Young-diagram inequalities for the SU(3) bond-alternating chain

For each n ∈ ℤ, the sites aₙ and bₙ have three states (colours), P swaps two sites, and

H = Σₙ [−P(aₙ, bₙ) + P(bₙ, aₙ₊₁)].

Bound the ground-state energy per cell, e, in exact rationals.

Bounds and percentage ranges are rounded outwards (lower ends down, upper ends up). The gap and percentages come from the printed bounds.

Averaged over n, let x = ⟨P(aₙ, bₙ)⟩ and y = ⟨P(bₙ, aₙ₊₁)⟩, so that e = −x + y. A block here is two groups of sites, with one coupling inside each and one between them. The sum P(A) of all swaps in a group equals Σ(column − row) over the boxes of its Young diagram, which has at most three rows and is written by row lengths. The swaps across are P(A; B) = P(A ∪ B) − P(A) − P(B), and α⊗β → γ gives the diagrams of A, B and A ∪ B. A block's lowest level is a linear inequality on the means, and a linear program combines these.

Single bonds give x ≤ 1 and y ≥ −1, so e ≥ −1 − 1 = −2. Such blocks of three, four, five or six gain nothing in x and y alone.

All two-group blocks of up to six among seven consecutive sites (ordered a₁, b₁, a₂, …), with 9 unknowns, stay at −2.

From above, take products of antisymmetrized blocks. A swap is −1 inside one, and between blocks its mean is the chance of equal colours. Periods of 1, 2, 3 and 4 cells were searched.
- Single sites, repeated every two cells: give colour 1 to a₁, b₁ and colour 2 to a₂, b₂. Then x = 1 and y = 0, so e ≤ −1.
- Pairs, repeated every cell: antisymmetrize b₁a₂ in colours {1, 2}. Then x = 1/2 and y = −1, so e ≤ −3/2 = −1.5.
- Up to three sites: nothing lower was found.

Numerically, weighted clusters of 9 sites certify e ≥ −1.6502 (3 s), and a matrix-product state of bond dimension 32 certifies e ≤ −1.6490 (0.7 s). The gap between the rational bounds −2 and −3/2 is 0.500, about 30% of |e| ≈ 1.6490. By the numerical bounds, the rational lower bound's own error is 69 to 71% of that gap.

The matrix-product state has x = 0.766 and y = −0.883 (uncertified). Its excess over −2 is the sum of each inequality's slack times its multiplier:

inequality | slack | multiplier | product
x ≤ 1 | 0.234 | 1 | 0.234
y ≥ −1 | 0.117 | 1 | 0.117

These products, from the rounded means, add up to 0.351.